Magnetization steps of spins 5/2 on an offset stack of two triangles

All 6 sites have spin s = 5/2. H = Σ J Sᵢ·Sⱼ over 9 bonds:
J = 1 on 1–2, 1–3, 2–3, 2–4, 3–4, 3–5, 4–5, 4–6, 5–6
Bound the lowest energy E(S) of each total spin. With M the total Sᶻ, which M are provably the ground state's in H − hM?

Bounds on E(S) are rounded outwards (lower ones down, upper ones up), and the largest ε is rounded up. Gaps, steps and percentages come from the printed numbers.

The polarized state has E(15) = 9×6.25 = 56.25. A magnon Σ uᵢS⁻ᵢ lowers this by ε if εuᵢ = Σⱼ J sⱼ(uᵢ − uⱼ). Here Σⱼ J sⱼ is 5 on {1,6}, 7.5 on {2,5} and 10 on {3,4}, which leads to ε(ε − 15/2)(ε − 25/2)(ε³ − 25ε² + (725/4)ε − 1375/4) = 0. The largest ε is the top root of ε³ − 25ε² + (725/4)ε − 1375/4, just under 13.3574. With each spin split into 2s spins 1/2, magnons are bosons whose hard cores and SᶻSᶻ repulsion (J > 0) only raise the energy, so E(15 − k) ≥ 56.25 − 13.3574k, and ε is the saturation field.

For S = 10, split H − 9.5M into solvable pieces, whose minima add up to a lower bound. S(A) sums the spins on the sites A, and a ⊗ b → c gives the sizes of two spins and of their sum. M′ is a piece's own M:
  0.5 S₁·S₂ − 2M′ is least at 5/2 ⊗ 5/2 → 3: 0.5×(−2.75) − 2×3 = −7.375; likewise S₅·S₆
  0.5 S₃·S(1,5) − 2.75M′ is least at 5/2 ⊗ 5 → 9/2: 0.5×(−7) − 2.75×(9/2) = −15.875; likewise S₄·S(2,6)
  0.25 S(1,2,3)² − 2.75M′ is least at spin 9/2: 0.25×24.75 − 2.75×(9/2) = −6.1875; likewise S(4,5,6)²
  0.25 S(2,3,4)² − 2M′ is least at spin 7/2: 0.25×15.75 − 2×(7/2) = −3.0625; likewise S(3,4,5)²
Bonds in several pieces get their full J: 2×0.5 = 1 on 1–2, 1–3, 2–3, 2–4, 3–4 (and bonds equivalent by symmetry). The pieces' fields total 2×2.75 + 2 = 7.5 on 1, 6; 2×2.75 + 2×2 = 9.5 on 2, 3, 4, 5. The field missing on single spins costs at most 2×2×(5/2) = 10. Subtract the squares' s(s+1) terms, 26.25. The sum is −2×7.375 − 2×15.875 − 2×6.1875 − 2×3.0625 − 10 − 26.25 = −101.25, so at M = S, E(S) ≥ −101.25 + 9.5S.

A moment bound minimizes ⟨H⟩ requiring only ⟨O†O⟩ ≥ 0 for spin polynomials O of a given degree (at degree 3, scalars and vectors on connected sites), and that S² acts as S(S+1) in the moments used. From degree 2 it also uses two facts about a sector's lowest state: ⟨[H, Sᵢ·Sⱼ×Sₖ]⟩ = 0, and ⟨[O, [H, O]]⟩ ≥ 0 for O = Σ c Sᵢ·Sⱼ. At S = 10 the sizes are 9 (<0.1 s), 75 (<0.1 s) and 309 (0.2 s) moments. Certified bounds on E(S), with the pieces retuned for each S:
S | multiplets | magnons ≥ | pieces ≥ | degree 1 ≥ | degree 2 ≥ | degree 3 ≥ | trial ≤
14 | 5 | 42.892 | 41.250 | 32.852 | 42.863 | 42.892 | 42.893
13 | 15 | 29.535 | 27.250 | 21.002 | 30.523 | 30.586 | 30.587
12 | 35 | 16.177 | 15.250 | 10.219 | 19.233 | 19.338 | 19.340
11 | 70 | 2.820 | 3.750 | 0.503 | 9.001 | 9.154 | 9.156
10 | 126 | −10.537 | −6.250 | −8.147 | −0.163 | 0.041 | 0.044
9 | 204 | −23.895 | −15.438 | −15.743 | −8.231 | −7.998 | −7.993
8 | 300 | −37.252 | −23.094 | −22.315 | −15.210 | −14.965 | −14.958
7 | 405 | −50.610 | −29.917 | −27.920 | −21.144 | −20.880 | −20.869
6 | 505 | −63.967 | −35.188 | −32.629 | −26.099 | −25.801 | −25.783
5 | 581 | −77.324 | −39.750 | −36.514 | −30.145 | −29.829 | −29.805
4 | 609 | −90.682 | −43.313 | −39.630 | −33.367 | −33.073 | −33.046
3 | 575 | −104.039 | −45.584 | −42.008 | −35.863 | −35.598 | −35.572
2 | 475 | −117.397 | −46.584 | −43.663 | −37.663 | −37.433 | −37.410
1 | 315 | −130.754 | −47.584 | −44.587 | −38.764 | −38.588 | −38.573
0 | 111 | −144.111 | −47.584 | −44.572 | −39.181 | −39.097 | −39.090
At S = 0 the degree 3 minimization didn't converge, so that bound holds but may be needlessly low.

Relative to the spectrum's width, about 56.25 + 39.09 = 95.34, the worst gaps to the trial energies are 110% for magnons (at S = 0), 11% for pieces (at S = 4), 11% for degree 1 (at S = 14), 0.36% for degree 2 (at S = 5) and 0.028% for degree 3 (at S = 4).

M = S is lowest wherever its trial energy − hS is below the lower bound − hS′ of every other spin S′. That proves these steps below saturation:
  M = 0 between h = 0 and −38.588 + 39.09 = 0.502
  M = 1 between h = −38.573 + 39.097 = 0.524 and −37.433 + 38.573 = 1.14
  M = 2 between h = −37.41 + 38.588 = 1.178 and −35.598 + 37.41 = 1.812
  M = 3 between h = −35.572 + 37.433 = 1.861 and −33.073 + 35.572 = 2.499
  M = 4 between h = −33.046 + 35.598 = 2.552 and −29.829 + 33.046 = 3.217
  M = 5 between h = −29.805 + 33.073 = 3.268 and −25.801 + 29.805 = 4.004
  M = 6 between h = −25.783 + 29.829 = 4.046 and −20.88 + 25.783 = 4.903
  M = 7 between h = −20.869 + 25.801 = 4.932 and −14.965 + 20.869 = 5.904
  M = 8 between h = −14.958 + 20.88 = 5.922 and −7.998 + 14.958 = 6.96
  M = 9 between h = −7.993 + 14.965 = 6.972 and 0.041 + 7.993 = 8.034
  M = 10 between h = 0.044 + 7.998 = 8.042 and 9.154 − 0.044 = 9.11
  M = 11 between h = 9.156 − 0.041 = 9.115 and 19.338 − 9.156 = 10.182
  M = 12 between h = 19.34 − 9.154 = 10.186 and 30.586 − 19.34 = 11.246
  M = 13 between h = 30.587 − 19.338 = 11.249 and 42.892 − 30.587 = 12.305
  M = 14 between h = 42.893 − 30.586 = 12.307 and 56.25 − 42.893 = 13.357
The widest of these, at 2/3 of the full M, spans 8.0% of the saturation field.